Weighted clusters for a compass-type model on the octahedral lattice, K = (−1, −0.2, −0.8)

Spins 1/2 with Pauli matrices σ = (X, Y, Z) sit on the infinite octahedral lattice (corner-sharing octahedra, as the anions of a cubic perovskite). Its 3D cell has three sites (A1, A2, B), and B(−1,0,0) is B shifted by (−1,0,0) cells. Each cell's twelve bonds form three symmetry classes:
class 1, K₁ = −1: x-bonds A1–B, A1–B(−1,0,0), A2–B(0,0,1), A2–B(0,−1,1) (making sheets)
class 2, K₂ = −0.2: y-bonds A1–B(0,0,1), A1–B(−1,0,1), A2–B, A2–B(0,−1,0) (making sheets)
class 3, K₃ = −0.8: x-bonds A1–A2, A1–A2(−1,0,0), A1–A2(0,1,0), A1–A2(−1,1,0) (making sheets)
H = Σ K σᵞᵢσᵞⱼ counts each bond once. Here γ is the bond's own axis. Bound the ground-state energy per site, e.

Bounds are rounded outwards (lower ones down, upper ones up), and a tiny safety margin can shift even round values. Gaps and percentages come from the printed numbers.

Let k₁, k₂, k₃ be the means of ⟨σᵞσᵞ⟩ over each class. Then e = −(4/3)k₁ − (4/15)k₂ − (16/15)k₃. A site's half of its bonds splits by axis into anticommuting sums, with norms (2.6, 0.2) at A1 and (2, 0.4) at B. Their squares add, so e ≥ −(2/3)√(2.6² + 0.2²) − (1/3)√(2² + 0.4²) ≥ −2.4184.

Any state bounds e from above. These repeat a unit along the given cell vectors, perhaps with commuting or disjoint gates on top, so that interval arithmetic can evaluate them on the infinite lattice.
optimized unit | repeated by | e ≤
three unentangled spins | (1,0,0) (0,1,0) (0,0,1) | −2.4 + 10⁻⁶
three spins with 12 commuting gates exp(−iθSᶻSᶻ), one a bond, in local axes | (1,0,0) (0,1,0) (0,0,1) | −2.4028
one 15-site cluster | (1,1,−1) (1,−1,0) (0,1,2) | −2.4014
one 15-site cluster joined by three 4-site and one 3-site gate | (1,1,−1) (1,−1,0) (0,1,2) | −2.4018

For Anderson's cluster bound, spread one cell's total couplings, −4 for k₁, −0.8 for k₂ and −3.2 for k₃, over the matching terms in a cluster, to make an operator W. Averaged over its symmetry copies, ⟨W⟩ = 3e in the ground state, so e ≥ λ/3 for its lowest eigenvalue λ. The weights can be tuned, and other terms added with weights that cancel over equivalent places, since neither changes that average. These are six of 50 clusters tried with tuned weights, each the best trade-off of bound and simplicity in its size range, except II, picked as a weaker contrast:
I, a class-1 bond with three of its twelve neighbours: A1, B, B(−1,0,1), A2, A2(0,1,0)
II, a class-3 square with one of its 16 neighbours: A1, A2, A1(0,−1,0), A2(−1,0,0), B(−1,−1,0)
III, a class-1 bond with four of its twelve neighbours: A1, B, B(0,0,1), A2, A2(0,1,0), B(−1,0,1)
IV, B with its eight neighbours: B, A1, A1(1,0,0), A2(0,0,−1), A2(0,1,−1), A2, A1(0,0,−1), A2(0,1,0), A1(1,0,−1)
V, B with its eight neighbours and two further sites: B, A1, A1(1,0,0), A2(0,0,−1), A2(0,1,−1), B(0,0,1), B(0,0,−1), A2, A1(0,0,−1), A2(0,1,0), A1(1,0,−1)
VI, a class-3 square with two of its 18 neighbours and eight further sites: A1, A2, A1(1,0,0), A2(0,1,0), B, B(0,0,1), A1(0,0,−1), A2(0,0,1), A1(1,0,−1), A2(0,1,1), A1(0,0,1), A2(0,0,−1), A1(1,0,1), A2(0,1,−1)

The table has certified lower bounds on e, with the number of free weights in brackets. The gap is from a row's best bound to the best trial state's energy, relative to that energy's magnitude, 2.4028.
cluster | sites | bonds by class | equal weights | tuned weights | added pair terms | added four-site terms | gap | seconds
I | 5 | 1+3+2 | −2.4060 | −2.4059 (1) | −2.4059 (3) | none free | 0.13% | 0.1
II | 5 | 1+1+4 | −2.4190 | −2.4148 (3) | −2.4103 (12) | −2.4103 (24) | 0.31% | 0.2
III | 6 | 3+4+2 | −2.4056 | −2.4043 (3) | −2.4039 (9) | −2.4039 (15) | 0.046% | 0.4
IV | 9 | 4+4+8 | −2.4056 | none free | −2.4041 (3) | −2.4041 (6) | 0.054% | 0.4
V | 11 | 8+8+8 | −2.4050 | −2.4041 (2) | −2.4041 (9) | not run | 0.054% | 1
VI | 14 | 8+8+12 | −2.4049 | −2.4041 (3) | −2.4041 (21) | not run | 0.054% | 23
On III, tuned weights close 46% of the gap from −2.4056, added pair terms 14% and added four-site terms none.

Number the sites of I from 1 to 5. Equal weights put −4 for k₁ on 1–2; −4/15 for k₂ on 1–3, 2–4, 2–5; −1.6 for k₃ on 1–4, 1–5. Interval Cholesky factorization proves W ≥ −7.2178, so e ≥ −2.4060.

The best lower bound is the table's entry for III with added pair terms, whose certificate isn't printed. So −2.4039 ≤ e ≤ −2.4028. Diagonalizing 12 sites with periods (1,1,1) (1,1,−1) (1,−1,1) gives an uncertified −2.4029.

Retuning cluster V, without added terms, at other values of K₂ gives these bounds, beside its uncertified means:
K₂ | e ≥ | k₁ | k₂ | k₃
−0.8 | −2.4677 | 0.96 | 0.13 | 0.98
−0.6 | −2.4374 | 0.98 | 0.10 | 0.99
−0.4 | −2.4164 | 0.99 | 0.06 | 1.00
0 | −2.4001 | 1.00 | 0.00 | 1.00
0.2 | −2.4041 | 1.00 | −0.03 | 1.00
0.6 | −2.4374 | 0.98 | −0.10 | 0.99
Used as a trial state at another K₂, the original ground state has energy e + ((4/3)k₂)(K₂ + 0.2), which can't be below that row's bound. Since e ≤ −2.4028, K₂ = 0 gives k₂ ≥ (−2.4001 + 2.4028)/(4/15) ≥ 0.010 and K₂ = −0.4 gives k₂ ≤ (−2.4164 + 2.4028)/(−4/15) ≤ 0.051.